Quantum Max Cut on a 3-regular graph with 12 vertices and 18 edges

On 12 qubits, hᵢⱼ = (1 − SWAPᵢⱼ)/2 projects on a singlet. Bound the top eigenvalue λ of Σ hᵢⱼ over the 18 edges 1–2, 1–4, 1–12, 2–3, 2–6, 3–4, 3–12, 4–5, 5–6, 5–7, 6–7, 7–8, 8–9, 8–10, 9–10, 9–11, 10–11, 11–12.

Bounds are rounded outwards (lower ones down, upper ones up). Percentages come from the printed bounds, and the share of λ that the matching achieves is rounded down.

Any state's score bounds λ from below. A maximum cut, {1,3,5,6,8,11} | {2,4,7,9,10,12}, misses 5–6, 9–10, and scores 16/2 as a product state. Singlets on the matching 1–12, 2–6, 3–4, 5–7, 8–10, 9–11 leave 1/4 on the other edges, and score 6 + 12/4 = 9.

From above, a star of d edges has Σh ≤ (d+1)/2, so the positive parts of 2⟨h⟩ − 1 form a fractional matching. Its dual, yᵢ + yⱼ ≥ 1 with y = 1/2 on every vertex, gives λ ≤ (18 + 6)/2 = 12.

Squares of Hermitian operators are nonnegative, and expand by h² = h and {hᵢⱼ, hᵢₖ} = (hᵢⱼ + hᵢₖ − hⱼₖ)/2. Images are under the 8 symmetries generated by (9 10), (2 4)(5 6) and (1 3).
  (2 − (h₁,₂ + h₂,₃ + h₂,₆))² = 4 − 2(h₁,₂ + h₂,₃ + h₂,₆) − 0.5(h₁,₃ + h₁,₆ + h₃,₆), weight 45, 2 images
  (2 − (h₇,₈ + h₈,₉ + h₈,₁₀))² = 4 − 2(h₇,₈ + h₈,₉ + h₈,₁₀) − 0.5(h₇,₉ + h₇,₁₀ + h₉,₁₀), weight 45
  (2 − (h₉,₁₁ + h₁₀,₁₁ + h₁₁,₁₂))² = 4 − 2(h₉,₁₁ + h₁₀,₁₁ + h₁₁,₁₂) − 0.5(h₉,₁₀ + h₉,₁₂ + h₁₀,₁₂), weight 15
  (9 − 5(h₁,₁₂ + h₃,₁₂) − 3h₁₁,₁₂)² = 81 − 45(h₁,₁₂ + h₃,₁₂) − 30h₁₁,₁₂ − 12.5h₁,₃ − 7.5(h₁,₁₁ + h₃,₁₁), weight 2
  (3 − 2(h₅,₆ + h₅,₇ + h₆,₇))² = 9 − 6(h₅,₆ + h₅,₇ + h₆,₇), weight 15
  (3 − 2(h₉,₁₀ + h₉,₁₁ + h₁₀,₁₁))² = 9 − 6(h₉,₁₀ + h₉,₁₁ + h₁₀,₁₁), weight 10
The weighted sum is ≥ 0, with constant 2×45×4 + 45×4 + 15×4 + 2×81 + 15×9 + 10×9 = 987. Dropping non-edges, each coefficient of −h should reach 90:
  1–2, 1–4, 2–3, 3–4: 45×2 = 90
  1–12, 3–12: 2×45 = 90
  2–6, 4–5: 45×2 = 90
  5–6: 15×6 = 90
  5–7, 6–7: 15×6 = 90
  7–8: 45×2 = 90
  8–9, 8–10: 45×2 = 90
  9–10: 45×0.5 + 15×0.5 + 10×6 = 90
  9–11, 10–11: 15×2 + 10×6 = 90
  11–12: 15×2 + 2×30 = 90
So λ ≤ 987/90 < 10.9667.

Diagonalization certifies 10.48102 ≤ λ ≤ 10.48103. Measured from the lower end, the stars are 14% off and these squares 4.6%. At level k of a hierarchy, a semidefinite program finds the best sum of squares of degree-k polynomials in Paulis or swaps:
  Pauli level 1 (33 moments): λ ≤ 15.0387, 43% off
  swap level 1 (485 moments, 0.2 s): λ ≤ 10.6381, 1.5% off
  Pauli level 2 (485 moments, 0.3 s): λ ≤ 10.5233, 0.40% off
  swap level 1 plus products of two edges (1403 moments, 2 s): λ ≤ 10.48108, <0.001% off

Uncertified ⟨h⟩ at swap level 1 (in brackets, the top eigenstate), for one edge of each symmetry class: 0.61 (0.60) on 1–2, 0.68 (0.69) on 1–12, 0.72 (0.72) on 2–6, 0.21 (0.07) on 5–6, 0.63 (0.68) on 5–7, 0.58 (0.49) on 7–8, 0.67 (0.71) on 8–9, 0.10 (0.00) on 9–10, 0.68 (0.71) on 9–11, 0.56 (0.49) on 11–12. The relaxation puts 4.005 on the 10 pairs within {1,2,3,4,12}, where a total spin ≥ 1/2 allows (5 − 1)(5 + 3)/8 = 4. That constraint alone gains almost nothing.

Total spin 6 scores 0. For each lower total spin S, the top eigenvalue, and its bound from swap level 1 with ⟨hS²⟩ = S(S+1)⟨h⟩ imposed:
  S = 5, irrep [11,1], dimension 12 − 1 = 11: 2.840; bound 2.911
  S = 4, irrep [10,2], dimension 66 − 12 = 54: 5.315; bound 5.623
  S = 3, irrep [9,3], dimension 220 − 66 = 154: 7.387; bound 7.801
  S = 2, irrep [8,4], dimension 495 − 220 = 275: 9.015; bound 9.365
  S = 1, irrep [7,5], dimension 792 − 495 = 297: 9.995; bound 10.346
  S = 0, irrep [6,6], dimension 924 − 792 = 132: 10.481; bound 10.630
Only S = 0 has a bound reaching λ.

By the printed squares alone, the matching achieves 9/10.9667 ≥ 82.0% of λ.